# Anderson's bound from overlapping clusters, with boundary terms: one C–C π bond and one C–H σ bond of pentalene

Pentalene (C₈H₆, SMILES C1=CC2=CC=CC2=C1, with its heavy atoms numbered from the left). Bond lengths in Å: C7–C8 1.35; C8–H14 1.08. We keep 4 electrons in 4 atom-centred combinations of RHF/6-31G orbitals, and freeze the other 50. They are 1 = sp(C8→H14), 2 = s(H14), 3 = p(C7), 4 = p(C8). Only the Coulomb integrals (pp|qq) and the larger exchange integrals (pq|pq) are kept, and the mean field of the others is included in h.

H = Σ h_pq E_pq + ½ Σ (pq|rs) (E_pq E_rs − δ_qr E_ps), where E_pq = a†_p↑ a_q↑ + a†_p↓ a_q↓. It is defined by these rounded integrals, in units of 5 millihartree, with h_pq = h_qp and (pq|rs) = (qp|rs) = (rs|pq). Any others are zero.
h11 = −374, h22 = −286, h33 = −245, h44 = −319, h12 = −86, h34 = −35
(11|11) = 166, (11|22) = 101, (11|33) = 61, (11|44) = 120, (22|22) = 164, (22|33) = 44, (22|44) = 74, (33|33) = 117, (33|44) = 64, (44|44) = 115
(14|14) = 14

Proved bounds are rounded outwards, and the gaps between them come from the printed numbers. Means, estimates and other approximate numbers below are rounded one at a time, so a list of them can miss its exact total in the last digit, and one that shows as zero may just be small. The bounds and gains that are used to compare choices come from unrounded coefficients, so a proof with rounded ones can differ from them. Choices that are combined are tuned again together, so their gains do not simply add.

The aim is to bound the lowest energy E of 4 electrons from below. If H is a sum of terms H_c on small clusters, and each has the lowest level e_c, then every H_c − e_c is a sum of squares, and E ≥ Σ e_c. Let z1 = E_11 − 1 be the excess of electrons in orbital 1, S1 its spin, T12 = E_12 + E_21 a hop and P12 = (E_12² + E_21²)/2 a pair hop, and so on.

## A trial state

For an upper bound use a Gutzwiller state ψ. Start from the determinant with these molecular orbitals, given as unnormalized combinations of orbitals 1 to 4:
two electrons in each of (20, 17, 0, 0) and (0, 0, 10, 9)
Expand it in occupations of the original orbitals, and multiply each term by g_p for every doubly occupied p, with g = (0.85, 0.85, 0.7, 0.7).
Summing exactly over its determinants gives ⟨z⟩ ≈ (0.14, −0.14, 0.07, −0.07) and E ≤ −960.78.

## Making H short-ranged

Choose a few clusters so that every hop and exchange integral lies in one, preferring those whose couplings are strong and share an orbital: A = {1, 2, 4} and B = {1, 3, 4}. We allow at most four clusters of three orbitals, and stop sooner if an extra one would add little in that respect.
In terms of the z, H has the constant −767, the linear terms −16 z1 + 15 z2 − 17.5 z3 − 10.5 z4, and the repulsion ½ Σ J_pq z_p z_q, with J_pq = (pp|qq) − ½ (pq|pq) for p ≠ q and J_pp = (pp|pp). An exchange integral also contributes (pq|pq)(P_pq − 2 S_p·S_q). The repulsion reaches beyond the clusters, so split it into a part that fits inside them and a long-ranged part W(z) that is a sum of squares when the charges add up to zero. The more is kept inside, the less is lost with W. Tuned numerically for clusters that share each term equally, and rounded, the part inside is
0.8 z1² + 28.8 z2² + 43.9 z3² + 8 z4² − 34.3 z1 z2 − 10.3 z1 z3 + 8.7 z1 z4 − 3.1 z2 z4
Exact elimination shows that the rest, W, is nonnegative for charges that add up to zero. So W(z − m) ≥ 0 for m = (0.1, −0.1, 0.1, −0.1), which is near ⟨z⟩ and has the same sum as z. Dropping that square leaves W(z) − W(z − m), which has at most a constant and terms that are linear in z. Since Σ z = 0, we can also take a tuned chemical potential μ = −17.2 from every linear term and put it in the constant, which matters because the number of electrons in a cluster is not fixed. Then
H ≥ −767.003 + 0.81 z1 + 31.78 z2 − 1.05 z3 + 5.92 z4 + 0.8 z1² + 28.8 z2² + 43.9 z3² + 8 z4² − 34.3 z1 z2 − 10.3 z1 z3 + 8.7 z1 z4 − 3.1 z2 z4 − 86 T12 − 28 S1·S4 + 14 P14 − 35 T34

## Equal shares

Divide each term about equally among the clusters that contain it:
HA = 0.4 z1 + 31.78 z2 + 3 z4 + 0.4 z1² + 28.8 z2² + 4 z4² − 34.3 z1 z2 − 86 T12 + 4.3 z1 z4 − 14 S1·S4 + 7 P14 − 3.1 z2 z4
HB = 0.41 z1 − 1.05 z3 + 2.92 z4 + 0.4 z1² + 43.9 z3² + 4 z4² − 10.3 z1 z3 + 4.4 z1 z4 − 14 S1·S4 + 7 P14 − 35 T34

| cluster | lowest level, rounded down, with its three best numbers of electrons |
| --- | --- |
| A | −145.26 with 2 (singlet); −145.25 with 3 (doublet); −137.35 with 4 (singlet) |
| B | −50.55 with 2 (singlet); −50.52 with 3 (doublet); −50.55 with 4 (singlet) |

So E ≥ −767.003 − 145.26 − 50.55 = −962.813.

## Where the clusters disagree

The bound can be low because we dropped a square, or because the separate ground states of the clusters fail to fit together into one state of all the electrons. To fit, they must at least agree about the orbitals that they share. We compare seven types of operator on those orbitals: charges, squared charges, products of charges, hops, spin couplings, pair hops and hops times charges, by which we mean (z_p + z_q) T_pq. Here are the means in those ground states, for up to three operators of each type, on which they differ most.

| operator | in each cluster | in ψ |
| --- | --- | --- |
| z1 | 0.15 in A, 1.00 in B | 0.14 |
| z4 | −1.00 in A, −0.13 in B | −0.07 |
| z1² | 0.43 in A, 1.00 in B | 0.43 |
| z4² | 1.00 in A, 0.36 in B | 0.33 |

Adding x times an operator to one cluster and taking it from another leaves the sum unchanged. To first order it raises the bound by x times the difference of the means, so it should be added where its mean is larger. But that holds only until another level of a cluster becomes its lowest, which can be almost at once, as tuning μ tends to leave two levels nearly tied. So the means are only a guide. Even operators that aren't in H can be moved.

Here is the bound when some types of operator may be moved in the best way, with μ and the split of the repulsion tuned again each time (computed, not proved). With exactly equal shares it is about −962.71, and all the types together would give about −961.36. To find which of them matter, add them one at a time, best first. Stop at four, or once all the rest would gain less than 1 millihartree or 8% of the remaining gap to the upper bound. Besides rounding, two things can make a proof fall short of these bounds: its tuning favours small coefficients, and leaves W a safety margin.

Alone: charges, −961.43; squared charges, −962.71; products of charges, −962.71; hops, −962.71; spin couplings, −962.64; pair hops, −962.71; hops times charges, −962.71. Take the charges.

## A second bound

Tuned again for that choice, and rounded, the part inside is
−0.4 z1² + 22.7 z2² + 46.8 z3² + 0.8 z4² − 41.6 z1 z2 − 7 z1 z3 − 15 z2 z4 − 4.3 z3 z4
Exact elimination shows that the new W is also nonnegative for charges that add up to zero. With the same m, and μ = −18.9,
H ≥ −767.002 + 0.82 z1 + 31.8 z2 − 0.69 z3 + 6.29 z4 − 0.4 z1² + 22.7 z2² + 46.8 z3² + 0.8 z4² − 41.6 z1 z2 − 7 z1 z3 − 15 z2 z4 − 4.3 z3 z4 − 86 T12 − 28 S1·S4 + 14 P14 − 35 T34

Letting the charges move, and rounding, gives
HA = 0.4 z1 + 31.8 z2 − 1.9 z4 − 0.2 z1² + 22.7 z2² + 0.4 z4² − 41.6 z1 z2 − 86 T12 − 14 S1·S4 + 7 P14 − 15 z2 z4
HB = 0.42 z1 − 0.69 z3 + 8.19 z4 − 0.2 z1² + 46.8 z3² + 0.4 z4² − 7 z1 z3 − 14 S1·S4 + 7 P14 − 4.3 z3 z4 − 35 T34

| cluster | lowest level, rounded down, with its three best numbers of electrons |
| --- | --- |
| A | −144.99 with 2 (singlet); −145 with 3 (doublet); −144.99 with 4 (singlet) |
| B | −49.56 with 2 (singlet); −49.53 with 3 (doublet); −49.55 with 4 (singlet) |

So E ≥ −767.002 − 145 − 49.56 = −961.562.

The lower bound is at most 0.79 below the upper bound. Evaluating each nonnegative part in ψ shows where that slack lies.

| part | slack |
| --- | --- |
| the dropped square W(z − m) | 0.07 |
| cluster A, above its lowest level | 0.32 |
| cluster B, above its lowest level | 0.38 |
| rounding of the total and of the rows above | 0.02 |

## Result

So, rounding outwards, −961.57 ≤ E ≤ −960.78 is proved for this Hamiltonian. The window is 0.79 wide (about 4.0 millihartree). Diagonalizing in floating point gives E ≈ −961.36, which isn't part of the proof.

# The same method for one C–C π bond and one C–H σ bond of pentalene with its C8–H14 bond stretched to 1.25 Å

Pentalene (C₈H₆, SMILES C1=CC2=CC=CC2=C1, with its heavy atoms numbered from the left), with its C8–H14 bond stretched from 1.08 to 1.25 Å. Bond lengths in Å: C7–C8 1.35. We keep 4 electrons in 4 atom-centred combinations of RHF/6-31G orbitals, and freeze the other 50. They are 1 = sp(C8→H14), 2 = s(H14), 3 = p(C7), 4 = p(C8). Only the Coulomb integrals (pp|qq) and the larger exchange integrals (pq|pq) are kept, and the mean field of the others is included in h.

H = Σ h_pq E_pq + ½ Σ (pq|rs) (E_pq E_rs − δ_qr E_ps), where E_pq = a†_p↑ a_q↑ + a†_p↓ a_q↓. It is defined by these rounded integrals, in units of 5 millihartree, with h_pq = h_qp and (pq|rs) = (qp|rs) = (rs|pq). Any others are zero.
h11 = −363, h22 = −281, h33 = −242, h44 = −310, h12 = −66, h34 = −35
(11|11) = 159, (11|22) = 92, (11|33) = 60, (11|44) = 117, (22|22) = 155, (22|33) = 42, (22|44) = 68, (33|33) = 117, (33|44) = 64, (44|44) = 115
(14|14) = 13

The aim is to bound the lowest energy E of 4 electrons from below.

## A trial state

For an upper bound use a Gutzwiller state ψ. Start from the determinant with these molecular orbitals, given as unnormalized combinations of orbitals 1 to 4:
two electrons in each of (10, 9, 0, 0) and (0, 0, 10, 9)
Expand it in occupations of the original orbitals, and multiply each term by g_p for every doubly occupied p, with g = (0.8, 0.8, 0.7, 0.7).
Summing exactly over its determinants gives ⟨z⟩ ≈ (0.08, −0.08, 0.07, −0.07) and E ≤ −912.73.

## Making H short-ranged

Choose a few clusters so that every hop and exchange integral lies in one, preferring those whose couplings are strong and share an orbital: A = {1, 2, 4} and B = {1, 3, 4}. We allow at most four clusters of three orbitals, and stop sooner if an extra one would add little in that respect.
In terms of the z, H has the constant −759.5, the linear terms −21 z1 − 1.5 z2 − 17.5 z3 − 10 z4, and the repulsion ½ Σ J_pq z_p z_q, with J_pq = (pp|qq) − ½ (pq|pq) for p ≠ q and J_pp = (pp|pp). An exchange integral also contributes (pq|pq)(P_pq − 2 S_p·S_q). The repulsion reaches beyond the clusters, so split it into a part that fits inside them and a long-ranged part W(z) that is a sum of squares when the charges add up to zero. Tuned numerically for clusters that share each term equally, and rounded, the part inside is
3.8 z1² + 27.2 z2² + 41.4 z3² + 10.5 z4² − 33.9 z1 z2 − 5.4 z1 z3 + 17.2 z1 z4 − 1.9 z2 z4
Exact elimination shows that the rest, W, is nonnegative for charges that add up to zero. So W(z − m) ≥ 0 for m = (0.1, −0.1, 0.1, −0.1), which is near ⟨z⟩ and has the same sum as z. Dropping that square leaves W(z) − W(z − m), which has at most a constant and terms that are linear in z. Since Σ z = 0, we can also take a tuned chemical potential μ = −19 from every linear term and put it in the constant, which matters because the number of electrons in a cluster is not fixed. Then
H ≥ −759.502 − 2.24 z1 + 17.24 z2 + 0.86 z3 + 8.34 z4 + 3.8 z1² + 27.2 z2² + 41.4 z3² + 10.5 z4² − 33.9 z1 z2 − 5.4 z1 z3 + 17.2 z1 z4 − 1.9 z2 z4 − 66 T12 − 26 S1·S4 + 13 P14 − 35 T34

## Equal shares

Divide each term about equally among the clusters that contain it:
HA = −1.1 z1 + 17.24 z2 + 4.2 z4 + 1.9 z1² + 27.2 z2² + 5.3 z4² − 33.9 z1 z2 − 66 T12 + 8.6 z1 z4 − 13 S1·S4 + 6.5 P14 − 1.9 z2 z4
HB = −1.14 z1 + 0.86 z3 + 4.14 z4 + 1.9 z1² + 41.4 z3² + 5.2 z4² − 5.4 z1 z3 + 8.6 z1 z4 − 13 S1·S4 + 6.5 P14 − 35 T34

| cluster | lowest level, rounded down, with its three best numbers of electrons |
| --- | --- |
| A | −105.15 with 2 (singlet); −105.16 with 3 (doublet); −94.93 with 4 (singlet) |
| B | −47.95 with 2 (singlet); −50.88 with 3 (doublet); −50.88 with 4 (singlet) |

So E ≥ −759.502 − 105.16 − 50.88 = −915.542.

## Where the clusters disagree

The bound can be low because we dropped a square, or because the separate ground states of the clusters fail to fit together into one state of all the electrons. Here are the means in those ground states, for up to three operators of each type, on which they differ most.

| operator | in each cluster | in ψ |
| --- | --- | --- |
| z1 | 0.08 in A, 0.00 in B | 0.08 |
| z1² | 0.39 in A, 0.00 in B | 0.40 |
| z4² | 0.00 in A, 0.34 in B | 0.33 |
| S1·S4 | 0.03 in A, 0.05 in B | 0.00 |

Here is the bound when some types of operator may be moved in the best way, with μ and the split of the repulsion tuned again each time (computed, not proved). With exactly equal shares it is about −915.46, and all the types together would give about −913.42.

Alone: charges, −913.45; squared charges, −915.46; products of charges, −915.46; hops, −915.46; spin couplings, −915.43; pair hops, −915.46; hops times charges, −915.46. Take the charges.

## A second bound

Tuned again for that choice, and rounded, the part inside is
25.1 z2² + 43.4 z3² + 0.9 z4² − 39.9 z1 z2 − 9.1 z1 z3 − 15.4 z2 z4 − 7.6 z3 z4
Exact elimination shows that the new W is also nonnegative for charges that add up to zero. With the same m, and μ = −8.9,
H ≥ −759.501 − 13.53 z1 + 5.97 z2 − 10.03 z3 − 2.55 z4 + 25.1 z2² + 43.4 z3² + 0.9 z4² − 39.9 z1 z2 − 9.1 z1 z3 − 15.4 z2 z4 − 7.6 z3 z4 − 66 T12 − 26 S1·S4 + 13 P14 − 35 T34

Letting the charges move, and rounding, gives
HA = −14.1 z1 + 5.97 z2 − 1.4 z4 + 25.1 z2² + 0.5 z4² − 39.9 z1 z2 − 66 T12 − 13 S1·S4 + 6.5 P14 − 15.4 z2 z4
HB = 0.57 z1 − 10.03 z3 − 1.15 z4 + 43.4 z3² + 0.4 z4² − 9.1 z1 z3 − 13 S1·S4 + 6.5 P14 − 7.6 z3 z4 − 35 T34

| cluster | lowest level, rounded down, with its three best numbers of electrons |
| --- | --- |
| A | −104.49 with 2 (singlet); −104.53 with 3 (doublet); −104.47 with 4 (singlet) |
| B | −49.51 with 2 (singlet); −49.51 with 3 (doublet); −49.48 with 4 (singlet) |

So E ≥ −759.501 − 104.53 − 49.51 = −913.541.

The lower bound is at most 0.82 below the upper bound.

| part | slack |
| --- | --- |
| the dropped square W(z − m) | 0.03 |
| cluster A, above its lowest level | 0.39 |
| cluster B, above its lowest level | 0.39 |
| rounding of the total and of the rows above | 0.01 |

## Result

So, rounding outwards, −913.55 ≤ E ≤ −912.73 is proved for this Hamiltonian. The window is 0.82 wide (about 4.1 millihartree). Diagonalizing in floating point gives E ≈ −913.42, which isn't part of the proof.

# The same method for one C–C π bond and one C–H σ bond of pentalene with its C8–H14 bond stretched to 2.60 Å

Pentalene (C₈H₆, SMILES C1=CC2=CC=CC2=C1, with its heavy atoms numbered from the left), with its C8–H14 bond stretched from 1.08 to 2.60 Å. Bond lengths in Å: C7–C8 1.35. We keep 4 electrons in 4 atom-centred combinations of RHF/6-31G orbitals, and freeze the other 50. They are 1 = sp(C8→H14), 2 = s(H14), 3 = p(C7), 4 = p(C8). Only the Coulomb integrals (pp|qq) and the larger exchange integrals (pq|pq) are kept, and the mean field of the others is included in h.

H = Σ h_pq E_pq + ½ Σ (pq|rs) (E_pq E_rs − δ_qr E_ps), where E_pq = a†_p↑ a_q↑ + a†_p↓ a_q↓. It is defined by these rounded integrals, in units of 5 millihartree, with h_pq = h_qp and (pq|rs) = (qp|rs) = (rs|pq). Any others are zero.
h11 = −295, h22 = −213, h33 = −230, h44 = −269, h12 = −15, h34 = −35
(11|11) = 126, (11|22) = 51, (11|33) = 59, (11|44) = 105, (22|22) = 120, (22|33) = 31, (22|44) = 41, (33|33) = 117, (33|44) = 64, (44|44) = 116
(14|14) = 8

The aim is to bound the lowest energy E of 4 electrons from below.

## A trial state

For an upper bound use a Gutzwiller state ψ. Start from the determinant with these molecular orbitals, given as unnormalized combinations of orbitals 1 to 4:
two electrons in each of (9, 10, 0, 0) and (0, 0, 10, 9)
Expand it in occupations of the original orbitals, and multiply each term by g_p for every doubly occupied p, with g = (0.4, 0.4, 0.7, 0.7).
Summing exactly over its determinants gives ⟨z⟩ ≈ (−0.03, 0.03, 0.07, −0.07) and E ≤ −719.81.

## Making H short-ranged

Choose a few clusters so that every hop and exchange integral lies in one, preferring those whose couplings are strong and share an orbital: A = {1, 2, 4} and B = {1, 3, 4}. We allow at most four clusters of three orbitals, and stop sooner if an extra one would add little in that respect.
In terms of the z, H has the constant −660, the linear terms −21 z1 − 30 z2 − 17.5 z3 − 5 z4, and the repulsion ½ Σ J_pq z_p z_q, with J_pq = (pp|qq) − ½ (pq|pq) for p ≠ q and J_pp = (pp|pp). An exchange integral also contributes (pq|pq)(P_pq − 2 S_p·S_q). The repulsion reaches beyond the clusters, so split it into a part that fits inside them and a long-ranged part W(z) that is a sum of squares when the charges add up to zero. Tuned numerically for clusters that share each term equally, and rounded, the part inside is
14 z1² + 46.4 z2² + 36.7 z3² + 1.4 z4² − 11.5 z1 z2 − 7.5 z1 z3 − 24.5 z2 z4 − 14.3 z3 z4
Exact elimination shows that the rest, W, is nonnegative for charges that add up to zero. So W(z − m) ≥ 0 for m = (0, 0, 0.1, −0.1), which is near ⟨z⟩ and has the same sum as z. Dropping that square leaves W(z) − W(z − m), which has at most a constant and terms that are linear in z. Since Σ z = 0, we can also take a tuned chemical potential μ = −11.7 from every linear term and put it in the constant, which matters because the number of electrons in a cluster is not fixed. Then
H ≥ −660.001 − 12.75 z1 − 21.75 z2 − 9.27 z3 + 3.21 z4 + 14 z1² + 46.4 z2² + 36.7 z3² + 1.4 z4² − 11.5 z1 z2 − 7.5 z1 z3 − 24.5 z2 z4 − 14.3 z3 z4 − 15 T12 − 16 S1·S4 + 8 P14 − 35 T34

## Equal shares

Divide each term about equally among the clusters that contain it:
HA = −6.4 z1 − 21.75 z2 + 1.6 z4 + 7 z1² + 46.4 z2² + 0.7 z4² − 11.5 z1 z2 − 15 T12 − 8 S1·S4 + 4 P14 − 24.5 z2 z4
HB = −6.35 z1 − 9.27 z3 + 1.61 z4 + 7 z1² + 36.7 z3² + 0.7 z4² − 7.5 z1 z3 − 8 S1·S4 + 4 P14 − 14.3 z3 z4 − 35 T34

| cluster | lowest level, rounded down, with its three best numbers of electrons |
| --- | --- |
| A | −12.81 with 2 (singlet); −12.78 with 3 (doublet); −12.77 with 4 (singlet) |
| B | −35.5 with 2 (singlet); −49.31 with 3 (doublet); −49.27 with 4 (singlet) |

So E ≥ −660.001 − 12.81 − 49.31 = −722.121.

## Where the clusters disagree

The bound can be low because we dropped a square, or because the separate ground states of the clusters fail to fit together into one state of all the electrons. Here are the means in those ground states, for up to three operators of each type, on which they differ most.

| operator | in each cluster | in ψ |
| --- | --- | --- |
| z1 | 0.03 in A, 0.00 in B | −0.03 |
| z4 | −1.00 in A, −0.07 in B | −0.07 |
| z1² | 0.14 in A, 0.00 in B | 0.14 |
| z4² | 1.00 in A, 0.33 in B | 0.33 |
| z1 z4 | −0.03 in A, 0.00 in B | 0.00 |
| S1·S4 | 0.00 in A, 0.04 in B | 0.00 |

Here is the bound when some types of operator may be moved in the best way, with μ and the split of the repulsion tuned again each time (computed, not proved). With exactly equal shares it is about −722.04, and all the types together would give about −720.58.

Alone: charges, −720.75; squared charges, −722.04; products of charges, −722.04; hops, −722.04; spin couplings, −721.90; pair hops, −722.04; hops times charges, −722.04. Take the charges.

## A second bound

Tuned again for that choice, and rounded, the part inside is
1.9 z1² + 45.1 z2² + 23.8 z3² − 0.7 z4² − 24.9 z1 z2 − 18 z1 z3 − 14 z2 z4 − 29.3 z3 z4
Exact elimination shows that the new W is also nonnegative for charges that add up to zero. With the same m, and μ = −23.5,
H ≥ −660.001 + 0.1 z1 − 8.9 z2 + 3.61 z3 + 16.09 z4 + 1.9 z1² + 45.1 z2² + 23.8 z3² − 0.7 z4² − 24.9 z1 z2 − 18 z1 z3 − 14 z2 z4 − 29.3 z3 z4 − 15 T12 − 16 S1·S4 + 8 P14 − 35 T34

Letting the charges move, and rounding, gives
HA = −1.3 z1 − 8.9 z2 + 0.3 z4 + 0.9 z1² + 45.1 z2² − 0.3 z4² − 24.9 z1 z2 − 15 T12 − 8 S1·S4 + 4 P14 − 14 z2 z4
HB = 1.4 z1 + 3.61 z3 + 15.79 z4 + z1² + 23.8 z3² − 0.4 z4² − 18 z1 z3 − 8 S1·S4 + 4 P14 − 29.3 z3 z4 − 35 T34

| cluster | lowest level, rounded down, with its three best numbers of electrons |
| --- | --- |
| A | −11.67 with 2 (singlet); −11.75 with 3 (doublet); −11.75 with 4 (singlet) |
| B | −49.02 with 2 (singlet); −49.08 with 3 (doublet); −49.05 with 4 (singlet) |

So E ≥ −660.001 − 11.75 − 49.08 = −720.831.

The lower bound is at most 1.03 below the upper bound.

| part | slack |
| --- | --- |
| the dropped square W(z − m) | 0.05 |
| cluster A, above its lowest level | 0.66 |
| cluster B, above its lowest level | 0.30 |
| rounding of the total and of the rows above | 0.02 |

## Result

So, rounding outwards, −720.84 ≤ E ≤ −719.81 is proved for this Hamiltonian. The window is 1.03 wide (about 5.2 millihartree). Diagonalizing in floating point gives E ≈ −720.57, which isn't part of the proof.

# The same method for the π electrons of the molecule N=C(O)C=O with its C2–O3 bond stretched to 1.80 Å

The molecule C₂H₃NO₂ (SMILES N=C(O)C=O, with its heavy atoms numbered from the left), with its C2–O3 bond stretched from 1.33 to 1.80 Å. Bond lengths in Å: N–C2 1.26; C4–O5 1.20. We keep 6 electrons in 5 atom-centred combinations of RHF/6-31G orbitals, and freeze the other 32. They are 1 = p(N), 2 = p(C2), 3 = p(O3), 4 = p(C4), 5 = p(O5). Only the Coulomb integrals (pp|qq) are kept, and the mean field of the others is included in h. Off-diagonal elements of h that are smaller than 30 millihartree are dropped.

H = Σ h_pq E_pq + ½ Σ (pq|rs) (E_pq E_rs − δ_qr E_ps), where E_pq = a†_p↑ a_q↑ + a†_p↓ a_q↓. It is defined by these rounded integrals, in units of 5 millihartree, with h_pq = h_qp and (pq|rs) = (qp|rs) = (rs|pq). Any others are zero.
h11 = −334, h22 = −370, h33 = −405, h44 = −339, h55 = −354, h12 = −33, h23 = −11, h24 = −23, h45 = −35
(11|11) = 146, (11|22) = 71, (11|33) = 38, (11|44) = 40, (11|55) = 35, (22|22) = 128, (22|33) = 55, (22|44) = 62, (22|55) = 42, (33|33) = 155, (33|44) = 37, (33|55) = 27, (44|44) = 130, (44|55) = 74, (55|55) = 165

The aim is to bound the lowest energy E of 6 electrons from below.

## A trial state

For an upper bound use a Gutzwiller state ψ. Start from the determinant with these molecular orbitals, given as unnormalized combinations of orbitals 1 to 5:
two electrons in each of (−2, 1, 0, 9, 20), (20, 12, 0, 3, 0) and (−1, 1, 20, 0, 0)
Expand it in occupations of the original orbitals, and multiply each term by g_p for every doubly occupied p, with g = (0.4, 0.95, 0.8, 0.95, 0.4).
Summing exactly over its determinants gives ⟨z⟩ ≈ (0.05, −0.06, 0.99, −0.19, 0.20) and E ≤ −1508.32.

## Making H short-ranged

Choose a few clusters so that every hop and exchange integral lies in one, preferring those whose couplings are strong and share an orbital: A = {1, 2, 3, 4} and B = {1, 2, 4, 5}. We allow at most three clusters of four orbitals, and stop sooner if an extra one would add little in that respect.
In terms of the z, H has the constant −1321, the linear terms −77 z1 − 76 z2 − 170.5 z3 − 61 z4 − 93.5 z5, and the repulsion ½ Σ J_pq z_p z_q, with J_pq = (pp|qq). The repulsion reaches beyond the clusters, so split it into a part that fits inside them and a long-ranged part W(z) that is a sum of squares when the charges add up to zero. Tuned numerically for clusters that share each term equally, and rounded, the part inside is
53.9 z1² + 24.9 z2² + 59.2 z3² + 2.5 z4² + 38.4 z5² + 12.9 z1 z2 + 9.5 z1 z3 − 31.4 z1 z4 − 19.2 z1 z5 + 6.6 z2 z3 − 29.7 z2 z4 − 32.4 z2 z5 − 6.1 z3 z4 − 32.5 z4 z5
Exact elimination shows that the rest, W, is nonnegative for charges that add up to zero. So W(z − m) ≥ 0 for m = (0.1, −0.1, 1, −0.2, 0.2), which is near ⟨z⟩ and has the same sum as z. Dropping that square leaves W(z) − W(z − m), which has at most a constant and terms that are linear in z. Since Σ z = 1, we can also take a tuned chemical potential μ = −34.6 from every linear term and put it in the constant, which matters because the number of electrons in a cluster is not fixed. Then
H ≥ −1368.697 − 19.33 z1 + 1.53 z2 − 104.51 z3 + 10.97 z4 − 37.58 z5 + 53.9 z1² + 24.9 z2² + 59.2 z3² + 2.5 z4² + 38.4 z5² + 12.9 z1 z2 + 9.5 z1 z3 − 31.4 z1 z4 − 19.2 z1 z5 + 6.6 z2 z3 − 29.7 z2 z4 − 32.4 z2 z5 − 6.1 z3 z4 − 32.5 z4 z5 − 33 T12 − 11 T23 − 23 T24 − 35 T45

## Equal shares

Divide each term about equally among the clusters that contain it:
HA = −9.7 z1 + 0.8 z2 − 104.51 z3 + 5.5 z4 + 26.9 z1² + 12.4 z2² + 59.2 z3² + 1.3 z4² + 6.5 z1 z2 − 16.5 T12 + 9.5 z1 z3 − 15.7 z1 z4 + 6.6 z2 z3 − 11 T23 − 14.8 z2 z4 − 11.5 T24 − 6.1 z3 z4
HB = −9.63 z1 + 0.73 z2 + 5.47 z4 − 37.58 z5 + 27 z1² + 12.5 z2² + 1.2 z4² + 38.4 z5² + 6.4 z1 z2 − 16.5 T12 − 15.7 z1 z4 − 19.2 z1 z5 − 14.9 z2 z4 − 11.5 T24 − 32.4 z2 z5 − 32.5 z4 z5 − 35 T45

| cluster | lowest level, rounded down, with its three best numbers of electrons |
| --- | --- |
| A | −72.39 with 4 (singlet); −72.41 with 5 (doublet); −72.37 with 6 (singlet) |
| B | −70.06 with 4 (singlet); −70.2 with 7 (doublet); −70.21 with 8 (singlet) |

So E ≥ −1368.697 − 72.41 − 70.21 = −1511.317.

## Where the clusters disagree

The bound can be low because we dropped a square, or because the separate ground states of the clusters fail to fit together into one state of all the electrons. Here are the means in those ground states, for up to three operators of each type, on which they differ most.

| operator | in each cluster | in ψ |
| --- | --- | --- |
| z1 | 0.08 in A, 1.00 in B | 0.05 |
| z2 | −0.09 in A, 1.00 in B | −0.06 |
| z4 | 0.04 in A, 1.00 in B | −0.19 |
| z1² | 0.26 in A, 1.00 in B | 0.28 |
| z2² | 0.34 in A, 1.00 in B | 0.31 |
| z4² | 0.13 in A, 1.00 in B | 0.34 |
| z1 z2 | −0.23 in A, 1.00 in B | −0.26 |
| T12 | 1.53 in A, 0.00 in B | 1.73 |
| S1·S2 | −0.41 in A, 0.00 in B | −0.50 |
| P12 | 0.21 in A, 0.00 in B | 0.26 |
| z1 z4 | −0.02 in A, 1.00 in B | −0.02 |
| T14 | 0.12 in A, 0.00 in B | 0.10 |
| S1·S4 | 0.13 in A, 0.00 in B | 0.01 |
| (z1 + z4) T14 | 0.31 in A, 0.00 in B | 0.07 |
| z2 z4 | −0.10 in A, 1.00 in B | −0.02 |
| T24 | 0.88 in A, 0.00 in B | 0.48 |
| S2·S4 | −0.19 in A, 0.00 in B | −0.03 |
| P24 | 0.09 in A, 0.00 in B | 0.03 |

Here is the bound when some types of operator may be moved in the best way, with μ and the split of the repulsion tuned again each time (computed, not proved). With exactly equal shares it is about −1511.10, and all the types together would give about −1508.68.

Alone: charges, −1509.54; squared charges, −1510.31; products of charges, −1510.43; hops, −1509.22; spin couplings, −1509.92; pair hops, −1510.52; hops times charges, −1510.00. Take the hops.

Adding next: charges, −1508.87; squared charges, −1508.72; products of charges, −1509.00; spin couplings, −1508.90; pair hops, −1508.97; hops times charges, −1508.94. Take the squared charges.

## A second bound

Tuned again for that choice, and rounded, the part inside is
43.5 z1² + 24 z2² + 69.8 z3² + 35.6 z4² + 63.1 z5² + 1.6 z1 z2 + 0.8 z1 z3 − 18.8 z1 z4 − 13.8 z1 z5 + 7.4 z2 z3 − 7.3 z2 z4 − 17.3 z2 z5 + 25.3 z4 z5
Exact elimination shows that the new W is also nonnegative for charges that add up to zero. With the same m, and μ = −28.3,
H ≥ −1353.965 − 14.54 z1 − 3.16 z2 − 129.84 z3 + 1.23 z4 − 41.23 z5 + 43.5 z1² + 24 z2² + 69.8 z3² + 35.6 z4² + 63.1 z5² + 1.6 z1 z2 + 0.8 z1 z3 − 18.8 z1 z4 − 13.8 z1 z5 + 7.4 z2 z3 − 7.3 z2 z4 − 17.3 z2 z5 + 25.3 z4 z5 − 33 T12 − 11 T23 − 23 T24 − 35 T45

Letting the hops and squared charges move, and rounding, gives
HA = −7.3 z1 − 1.6 z2 − 129.84 z3 + 0.6 z4 + 35.2 z1² + 18.8 z2² + 69.8 z3² + 0.3 z4² + 0.8 z1 z2 − 26.7 T12 + 0.8 z1 z3 − 9.4 z1 z4 + 7.4 z2 z3 − 11 T23 − 3.6 z2 z4 − 8 T24
HB = −7.24 z1 − 1.56 z2 + 0.63 z4 − 41.23 z5 + 8.3 z1² + 5.2 z2² + 35.3 z4² + 63.1 z5² + 0.8 z1 z2 − 6.3 T12 − 9.4 z1 z4 − 13.8 z1 z5 − 3.7 z2 z4 − 15 T24 − 17.3 z2 z5 + 25.3 z4 z5 − 35 T45

| cluster | lowest level, rounded down, with its three best numbers of electrons |
| --- | --- |
| A | −96.85 with 4 (singlet); −96.82 with 5 (doublet); −96.88 with 6 (singlet) |
| B | −58 with 4 (singlet); −57.99 with 5 (doublet); −54.64 with 6 (singlet) |

So E ≥ −1353.965 − 96.88 − 58 = −1508.845.

The lower bound is at most 0.53 below the upper bound.

| part | slack |
| --- | --- |
| the dropped square W(z − m) | 0.06 |
| cluster A, above its lowest level | 0.23 |
| cluster B, above its lowest level | 0.23 |
| rounding of the total and of the rows above | 0.01 |

## Result

So, rounding outwards, −1508.85 ≤ E ≤ −1508.32 is proved for this Hamiltonian. The window is 0.53 wide (about 2.6 millihartree). Diagonalizing in floating point gives E ≈ −1508.67, which isn't part of the proof.